Blume–Capel model on the two-sublattice honeycomb lattice, with J₁, J₂ and D

The infinite two-sublattice honeycomb lattice consists of the integer points (x, y) with x − y ≡ 1 (type A) or 2 (type B) mod 3, with metric R² = x² + xy + y². Each site has a spin S = 0 or ±1, and H = Σ J SᵢSⱼ + Σ D Sᵢ², counting each pair once, with couplings labelled by symmetry class.

class | R² | example | pairs per site
1 | 1 | (1,0) to (0,1), A–B | 3/2
2 | 3 | (1,0) to (0,2), A–A | 3/2

Bound the ground-state energy per site, E₀, for (J₁, J₂, D) = (5, 3, 1), (−12, 5, 10), (−6, 6, 5) and (5, 2, 5).

With spatial averages Q = ⟨S²⟩ and C = ⟨SᵢSⱼ⟩, the energy per site is E = (3/2)J₁C₁ + (3/2)J₂C₂ + (1/2)DQ_A + (1/2)DQ_B. An inequality that holds in every state of a small cluster can be averaged over all the cluster's symmetry images. That makes it a linear constraint on these moments in any configuration, periodic or not. Below, a, b, c, … are the values on a cluster's sites, in order, and brackets give the classes of their pairs. Each step adds a constraint that the last optimum violates, and minimizes E again. The steps were picked from a wider search, with the final certificate known.

For (5, 3, 1), E = (1/2)Q_A + (1/2)Q_B + (15/2)C₁ + (9/2)C₂. Term by term, E ≥ −12 at the moments (Q_A, Q_B, C₁, C₂) = (0, 0, −1, −1).
On the pair a (1,0), b (0,1) [types AB; in class 1], b² + ab ≥ 0 in all 3² states, so L₁ = Q_B + C₁ ≥ 0. It was −1 at the last optimum; now linear programming gives E ≥ −23/2 at (0, 1, −1, −1).
On the sites of L₁, a² + ab ≥ 0 in all 3² states, so L₂ = Q_A + C₁ ≥ 0. It was −1; now E ≥ −11 at (1, 1, −1, −1).
On the triangle a (1,0), b (0,1), c (0,2) [types ABA; ab, bc in class 1; ac in 2], ab + ac + bc ≥ −1 in all 3³ states, so L₃ = 1 + 2C₁ + C₂ ≥ 0. It was −2; now E ≥ −9/2 at (0, 0, 0, −1).
On (1,0), (−1,1), (0,2) [types AAA; all pairs in class 2], ab + ac + bc ≥ −1 in all 3³ states, so L₄ = 1 + 3C₂ ≥ 0. It was −2; now E ≥ −11/3 at (1/3, 1/3, −1/3, −1/3).
On the sites of L₃, a² + 2b² + c² + 3ab + 2ac + 3bc ≥ 0 in all 3³ states, so L₅ = Q_A + Q_B + 3C₁ + C₂ ≥ 0. It was −2/3; now E ≥ −10/3 at (1/3, 1, −1/3, −1/3).
On the centred triangle a (1,0), b (−1,1), c (0,1), d (0,2) [types AABA], add these lines, whose means follow the arrows:
  a² + b² + d² → 3Q_A
  2c² → 2Q_B
  3(ac + bc + cd) → 9C₁
  2(ab + ad + bd) → 6C₂
Over 3⁴ states the least sum is 0, so L₆ = 3Q_A + 2Q_B + 9C₁ + 6C₂ ≥ 0. It was −2; now E ≥ −3 at (1, 1, −1/3, −1/3).
The certificate is E + 3 = (3/2)L₃ + (1/2)L₆ + (1 − Q_A) + (1/2)(1 − Q_B), in which no term is negative. From above, a search of periodic cells suggests S = −1 where x + y ≡ 0 mod 2; otherwise S = +1 (4-site cell). Per cell SᵢSⱼ sums to −2 over 6 and −2 over 6 pairs, which matches the optimum, so E₀ = −3.
Relative to the ordering energy (a uniformly random configuration’s energy minus this one’s), 2/3 + 3 = 11/3, the gap went 245%, 232%, 218%, 41%, 18%, 9.1%, 0, and dropping one constraint reopens it to 9.1% (L₃) or 9.1% (L₆). For general couplings the multipliers are (6J₁ − 9J₂)/2 on L₃, (2J₂ − J₁)/2 on L₆, (6J₂ − 3J₁ − D)/2 on (1 − Q_A) and (4J₂ − 2J₁ − D)/2 on (1 − Q_B). Varying D alone, the proof holds for D ≤ 2.

For (−12, 5, 10), E = 5Q_A + 5Q_B − 18C₁ + (15/2)C₂. With L₁ to L₆, E ≥ −41/2 at (0, 0, 1, −1/3).
On the sites of L₁, b² − ab ≥ 0 in all 3² states, so L₇ = Q_B − C₁ ≥ 0. It was −1; now E ≥ −31/2 at (0, 1, 1, −1/3).
On (1,0), (0,2) [types AA; in class 2], a² + b² + 2ab ≥ 0 in all 3² states, so L₈ = Q_A + C₂ ≥ 0. It was −1/3; now E ≥ −83/6 at (1/3, 1, 1, −1/3).
On the sites of L₃, a² + 2b² + c² − 3ab + 2ac − 3bc ≥ 0 in all 3³ states, so L₉ = Q_A + Q_B − 3C₁ + C₂ ≥ 0. It was −2; now E ≥ −5/2 at (1, 1, 5/9, −1/3).
On the sites of L₃, −ab + ac − bc ≥ −1 in all 3³ states, so L₁₀ = 1 − 2C₁ + C₂ ≥ 0. It was −4/9; now E ≥ −11/6 at (1/3, 1, 1/3, −1/3).
On the sites of L₆, add:
  a² + b² + d² → 3Q_A
  2c² → 2Q_B
  −3(ac + bc + cd) → −9C₁
  2(ab + ad + bd) → 6C₂
Over 3⁴ states the least sum is 0, so L₁₁ = 3Q_A + 2Q_B − 9C₁ + 6C₂ ≥ 0. It was −2; now E ≥ −13/10 at (1, 3/5, 3/5, 1/5).
On the centred triangle a (1,0), b (−1,1), c (0,1), d (0,2) [types AABA; ac, bc, cd in 1; ab, ad, bd in 2], 2c² + ab − 2ac + ad − 2bc + bd − 2cd ≥ −1 in all 3⁴ states, so L₁₂ = 1 + 2Q_B − 6C₁ + 3C₂ ≥ 0. It was −4/5; now E ≥ −7/6 at (2/3, 1, 2/3, 1/3).
The certificate is E + 7/6 = 4L₉ + L₁₀ + (1/3)L₁₁ + (1/6)L₁₂. Take S = 0 at (1,0); otherwise S = −1, with periods (3,0), (0,3) (6-site √3×√3 cell). Per cell SᵢSⱼ sums to 6 over 9 and 3 over 9 pairs, which matches the optimum, so E₀ = −7/6.
Relative to the ordering energy, 20/3 + 7/6 = 47/6, the gap went 247%, 183%, 162%, 17%, 8.5%, 1.7%, 0, and dropping one constraint reopens it to 34% (L₉), 8.5% (L₁₁) or 1.7% (L₁₂). Dropping just L₁₀ costs nothing. As C₁ = 2/3 − (1/2)L₉ − (3/4)L₁₀ + (1/6)L₁₁ + (1/12)L₁₂, any configuration within ε of E₀ has 2/3 − (3/4)ε ≤ C₁ ≤ 2/3 + (1/2)ε.

For (−6, 6, 5), E = (5/2)Q_A + (5/2)Q_B − 9C₁ + 9C₂. With L₁ to L₁₂, E ≥ −4/3 at (2/3, 0, 0, −1/3).
The certificate is E + 4/3 = (13/12)L₄ + (5/6)L₁₁ + (1/4)L₁₂ + (1/3)Q_B. Take S = −1 at (1,0); S = +1 at (0,2); otherwise S = 0, with periods (3,0), (0,3) (6-site √3×√3 cell). Per cell SᵢSⱼ sums to 0 over 9 and −3 over 9 pairs, which matches the optimum, so E₀ = −4/3.
Relative to the ordering energy, 10/3 + 4/3 = 14/3, dropping one constraint reopens the gap to 25% (L₄), 29% (L₁₁) or 2.0% (L₁₂). For general couplings the multipliers are (3J₁ + 6J₂ − D)/12 on L₄, D/6 on L₁₁, (−J₁ − D)/4 on L₁₂ and (3J₁ + 4D)/6 on Q_B. Varying D alone, the proof holds for 9/2 ≤ D ≤ 6. Below 9/2 the structure is beaten by S = −1 where x − y ≡ 1, 2 mod 6; otherwise S = +1 (4-site cell), with moments (1, 1, 1/3, −1/3).

For (5, 2, 5), E = (5/2)Q_A + (5/2)Q_B + (15/2)C₁ + 3C₂. With L₁ to L₁₂, E ≥ 0 at (0, 0, 0, 0).
The certificate is E = (1/2)L₁ + (1/4)L₂ + (3/2)L₅ + (1/4)L₆. Take S = 0 everywhere. Per cell SᵢSⱼ sums to 0 over 3 and 0 over 3 pairs, which matches the optimum, so E₀ = 0.
Relative to the ordering energy, 10/3, dropping one constraint reopens the gap to 11% (L₅) or 5.0% (L₆). Dropping just L₁ or L₂ costs nothing. As C₁ = −2L₁ − (3/2)L₂ + 3L₅ − (1/2)L₆, any configuration within ε of E₀ has −6ε ≤ C₁ ≤ 2ε.

The searches whose results were kept took 0.2 s.